An organic radical with 8 nuclei, in a field

An electron spin 1/2 has H = 70 Sᶻ + Σ A S·I (model values, MHz) with 2 × ¹H (I = 1/2, A = 50), 2 × ²H (I = 1, A = 40) and 4 × ¹⁴N (I = 1, A = 3). Bound the lowest energy E at M = Sᶻ + Σ Iᶻ = −7/2, 1/2 and 5/2.

Bounds are rounded outwards (lower ones down, upper ones up), and the pieces' minima and the coefficients in Hψ/ψ are rounded down. Gains and percentages come from the printed bounds.

A star of bonds has no sign problem, so by Perron–Frobenius each group's total spin K is maximal in the lowest state, K = (1, 2, 4). Give each a piece A S·K + βSᶻ − μm, with m = Sᶻ + Kᶻ. These sum to H − μM if Σβ = 70 + 2μ, and then E ≥ μM + the sum of their minima. Their lower Breit–Rabi levels are −A/4 − μm − ½√(A²(K+½)² + 2Aβm + β²), or AK/2 ± β/2 − μm in the stretched states m = ±(K+½). With μ = 0, β = (48, 22, 0) gives E ≥ −63.316 − 67.281 − 7.500 = −138.097 at every M.

Barta's bound is E ≥ min Hψ/ψ for any ψ > 0, with the off-diagonal elements made negative. View a group as 2K qubits with n up, and take ψ = Π zⁿ. To the diagonal energy, flip-flops add −Σ|A|z(2K − n)/2 with the electron up, and −Σ|A|n/(2z) with it down.

M = −7/2. The basis state Sᶻ = −1/2, Kᶻ = (1, 0, −4) gives E ≤ −(70 + 50×1 − 3×4)/2 = −54. With μ = −6 the minima are:
  A = 50, β = 18, at m = −1/2: −12.5 − 3 − ½√(75² − 900 + 18²) ≥ −51.029
  A = 40, β = 30, at m = −1/2: −10 − 3 − ½√(100² − 1200 + 30²) ≥ −62.245
  A = 3, β = 10, at m = −9/2 (stretched): 6 − 5 − 27 ≥ −26.000
So E ≥ −51.029 − 62.245 − 26.000 + 21 = −118.274. With z = (1.1, 0.78, 0.034), Hψ/ψ is at least:
  electron up, Σn = 3: −153.808 + 52.5n₁ + 35.6n₂ + 1.551n₃, least at (0, 0, 3): −149.155
  electron down, Σn = 4: 36 − 47.728n₁ − 45.642n₂ − 45.618n₃, least at (2, 2, 0): −150.74
So E ≥ −150.74 by Barta. Diagonalizing 21 states certifies [−96.550, −96.549], with ⟨Kᶻ⟩ ≈ (0.30, 0.38, −3.95).

M = 1/2. The basis state Sᶻ = −1/2, Kᶻ = (1, 2, −2) gives E ≤ −(70 + 50×1 + 40×2 − 3×2)/2 = −97. With μ = −1.6 the minima are:
  A = 50, β = 38, at m = 1/2: −12.5 + 0.8 − ½√(75² + 1900 + 38²) ≥ −59.053
  A = 40, β = 11, at m = 3/2: −10 + 2.4 − ½√(100² + 1320 + 11²) ≥ −61.082
  A = 3, β = 17.8, at m = −5/2: −0.75 − 4 − ½√(13.5² − 267 + 17.8²) ≥ −12.368
So E ≥ −59.053 − 61.082 − 12.368 − 0.8 = −133.303. With z = (1.3, 1.3, 1.8), Hψ/ψ is at least:
  electron up, Σn = 7: −226.6 + 57.5n₁ + 46n₂ + 4.2n₃, least at (0, 0, 7): −197.2
  electron down, Σn = 8: 36 − 44.231n₁ − 35.385n₂ − 2.334n₃, least at (2, 4, 2): −198.67
So E ≥ −198.67 by Barta. Diagonalizing 30 states certifies [−112.799, −112.798], with ⟨Kᶻ⟩ ≈ (0.94, 1.91, −1.93).

M = 5/2. The basis state Sᶻ = −1/2, Kᶻ = (1, 2, 0) gives E ≤ −(70 + 50×1 + 40×2)/2 = −100. With μ = −1 the minima are:
  A = 50, β = 41, at m = 1/2: −12.5 + 0.5 − ½√(75² + 2050 + 41²) ≥ −60.364
  A = 40, β = 15, at m = 3/2: −10 + 1.5 − ½√(100² + 1800 + 15²) ≥ −63.330
  A = 3, β = 12, at m = −1/2: −0.75 − 0.5 − ½√(13.5² − 36 + 12²) ≥ −9.769
So E ≥ −60.364 − 63.330 − 9.769 − 2.5 = −135.963. With z = (1.5, 1.7, 35), Hψ/ψ is at least:
  electron up, Σn = 9: −667 + 62.5n₁ + 54n₂ + 54n₃, least at (0, 4, 5): −181
  electron down, Σn = 10: 36 − 41.667n₁ − 31.765n₂ − 1.543n₃, least at (2, 4, 4): −180.566
So E ≥ −181 by Barta. Diagonalizing 26 states certifies [−115.402, −115.401], with ⟨Kᶻ⟩ ≈ (0.95, 1.92, 0.06).

Each bound's distance from the upper end of E's enclosure, relative to that end's gain below the basis state. The last two bounds optimize a log ψ that is quadratic in the n's:
M | gain | pieces | Barta | quadratic, lower | quadratic, upper
−7/2 | 42.549 | 51% | 127% | −96.80 (0.59%) | −96.548 (<0.01%)
1/2 | 15.798 | 130% | 544% | −116.15 (21%) | −112.777 (0.13%)
5/2 | 15.401 | 134% | 426% | −118.40 (19%) | −115.387 (0.091%)